Conserved strings in the cluster model in a field on a tetrahedron

Each site has a spin ½ with Pauli matrices X, Y, Z, and a string is a product of these. Find the lowest eigenvalue E₀, and the next, of
  (a) H = −X₁Z₂Z₃Z₄ − Z₁X₂Z₃Z₄ − Z₁Z₂X₃Z₄ − Z₁Z₂Z₃X₄ − Y₁ − Y₂ − Y₃ − Y₄
  (b) H = −4X₁Z₂Z₃Z₄ − 4Z₁X₂Z₃Z₄ − 4Z₁Z₂X₃Z₄ − 4Z₁Z₂Z₃X₄ − Y₁ − Y₂ − Y₃ − Y₄
  (c) H = −X₁Z₂Z₃Z₄ − Z₁X₂Z₃Z₄ − Z₁Z₂X₃Z₄ − Z₁Z₂Z₃X₄ − 2Y₁ − 2Y₂ − 2Y₃ − 2Y₄
  (d) H = −4X₁Z₂Z₃Z₄ − 4Z₁X₂Z₃Z₄ − 4Z₁Z₂X₃Z₄ − 4Z₁Z₂Z₃X₄ − 3Y₁ − Y₂ − 3Y₃ − Y₄

Lower bounds are rounded down. Percentages come from the rounded numbers as printed.

(a) A sum Σ aP of mutually anticommuting strings squares to Σ a², so it is at least −√(Σ a²). Splitting the terms into such groups,
  −Y₁ − Z₁Z₂Z₃X₄ ≥ −√(1 + 1) = −√2
  −Y₂ − Z₁Z₂X₃Z₄ ≥ −√(1 + 1) = −√2
  −Y₃ − Z₁X₂Z₃Z₄ ≥ −√(1 + 1) = −√2
  −X₁Z₂Z₃Z₄ − Y₄ ≥ −√(1 + 1) = −√2
and E₀ ≥ −4√2 ≥ −5.6569.

The independent strings q₁ = Y₁Y₂, q₂ = Y₁Y₃ and q₃ = Y₁Y₄ commute with each other and with every term, so each can be set to ±1. Since Z₁X₂Z₃Z₄ = q₁·X₁Z₂Z₃Z₄, Z₁Z₂X₃Z₄ = q₂·X₁Z₂Z₃Z₄, Z₁Z₂Z₃X₄ = q₃·X₁Z₂Z₃Z₄, Y₂ = q₁·Y₁, Y₃ = q₂·Y₁, Y₄ = q₃·Y₁,
  H = (−1 − q₁ − q₂ − q₃)X₁Z₂Z₃Z₄ + (−1 − q₁ − q₂ − q₃)Y₁.
Here X₁Z₂Z₃Z₄ and Y₁ anticommute. In a sector their sum is traceless, and gives a square root with either sign.

Each row is a sector. Its lowest level is the constant, if any, minus the length of each vector of coefficients.
q₁ q₂ q₃ | coefficients of X₁Z₂Z₃Z₄, Y₁ | lowest level
+ + + | (−4, −4) | −4√2 ≈ −5.657
+ + − | (−2, −2) | −2√2 ≈ −2.828
+ − + | (−2, −2) | −2√2 ≈ −2.828
+ − − | (0, 0) | 0
− + + | (−2, −2) | −2√2 ≈ −2.828
− + − | (0, 0) | 0
− − + | (0, 0) | 0
− − − | (2, 2) | −2√2 ≈ −2.828

Each choice of the q's and of the roots' signs holds one state. So E₀ = −4√2 ≈ −5.6569, with one state. The next level is −2√2, and the gap is 2√2 ≈ 2.8284. The first bound was already exact.

(b) Grouping the terms,
  −Y₁ − 4Z₁Z₂Z₃X₄ ≥ −√(1 + 16) = −√17
  −Y₂ − 4Z₁Z₂X₃Z₄ ≥ −√(1 + 16) = −√17
  −Y₃ − 4Z₁X₂Z₃Z₄ ≥ −√(1 + 16) = −√17
  −4X₁Z₂Z₃Z₄ − Y₄ ≥ −√(16 + 1) = −√17
and E₀ ≥ −4√17 ≥ −16.4925.

As before,
  H = (−4 − 4q₁ − 4q₂ − 4q₃)X₁Z₂Z₃Z₄ + (−1 − q₁ − q₂ − q₃)Y₁.

q₁ q₂ q₃ | coefficients of X₁Z₂Z₃Z₄, Y₁ | lowest level
+ + + | (−16, −4) | −4√17 ≈ −16.492
+ + − | (−8, −2) | −2√17 ≈ −8.246
+ − + | (−8, −2) | −2√17 ≈ −8.246
+ − − | (0, 0) | 0
− + + | (−8, −2) | −2√17 ≈ −8.246
− + − | (0, 0) | 0
− − + | (0, 0) | 0
− − − | (8, 2) | −2√17 ≈ −8.246

Each choice of the q's and of the roots' signs holds one state. So E₀ = −4√17 ≈ −16.4924, with one state. The next level is −2√17, and the gap is 2√17 ≈ 8.2462. The first bound was already exact.

(c) Grouping the terms,
  −2Y₁ − Z₁Z₂Z₃X₄ ≥ −√(4 + 1) = −√5
  −2Y₂ − Z₁Z₂X₃Z₄ ≥ −√(4 + 1) = −√5
  −2Y₃ − Z₁X₂Z₃Z₄ ≥ −√(4 + 1) = −√5
  −X₁Z₂Z₃Z₄ − 2Y₄ ≥ −√(1 + 4) = −√5
and E₀ ≥ −4√5 ≥ −8.9443.

As before,
  H = (−1 − q₁ − q₂ − q₃)X₁Z₂Z₃Z₄ + (−2 − 2q₁ − 2q₂ − 2q₃)Y₁.

q₁ q₂ q₃ | coefficients of X₁Z₂Z₃Z₄, Y₁ | lowest level
+ + + | (−4, −8) | −4√5 ≈ −8.944
+ + − | (−2, −4) | −2√5 ≈ −4.472
+ − + | (−2, −4) | −2√5 ≈ −4.472
+ − − | (0, 0) | 0
− + + | (−2, −4) | −2√5 ≈ −4.472
− + − | (0, 0) | 0
− − + | (0, 0) | 0
− − − | (2, 4) | −2√5 ≈ −4.472

Each choice of the q's and of the roots' signs holds one state. So E₀ = −4√5 ≈ −8.9443, with one state. The next level is −2√5, and the gap is 2√5 ≈ 4.4721. The first bound was already exact.

(d) Grouping the terms,
  −3Y₁ − 4Z₁Z₂Z₃X₄ ≥ −√(9 + 16) = −5
  −Y₂ − 4Z₁Z₂X₃Z₄ ≥ −√(1 + 16) = −√17
  −3Y₃ − 4X₁Z₂Z₃Z₄ ≥ −√(9 + 16) = −5
  −4Z₁X₂Z₃Z₄ − Y₄ ≥ −√(16 + 1) = −√17
and E₀ ≥ −10 − 2√17 ≥ −18.2463.

As before,
  H = (−4 − 4q₁ − 4q₂ − 4q₃)X₁Z₂Z₃Z₄ + (−3 − q₁ − 3q₂ − q₃)Y₁.

q₁ q₂ q₃ | coefficients of X₁Z₂Z₃Z₄, Y₁ | lowest level
+ + + | (−16, −8) | −8√5 ≈ −17.889
+ + − | (−8, −6) | −10
+ − + | (−8, −2) | −2√17 ≈ −8.246
+ − − | (0, 0) | 0
− + + | (−8, −6) | −10
− + − | (0, −4) | −4
− − + | (0, 0) | 0
− − − | (8, 2) | −2√17 ≈ −8.246

Each choice of the q's and of the roots' signs holds one state. So E₀ = −8√5 ≈ −17.8885, with one state. The next level is −10, and the gap is −10 + 8√5 ≈ 7.8885. The first bound was 2.0% too low.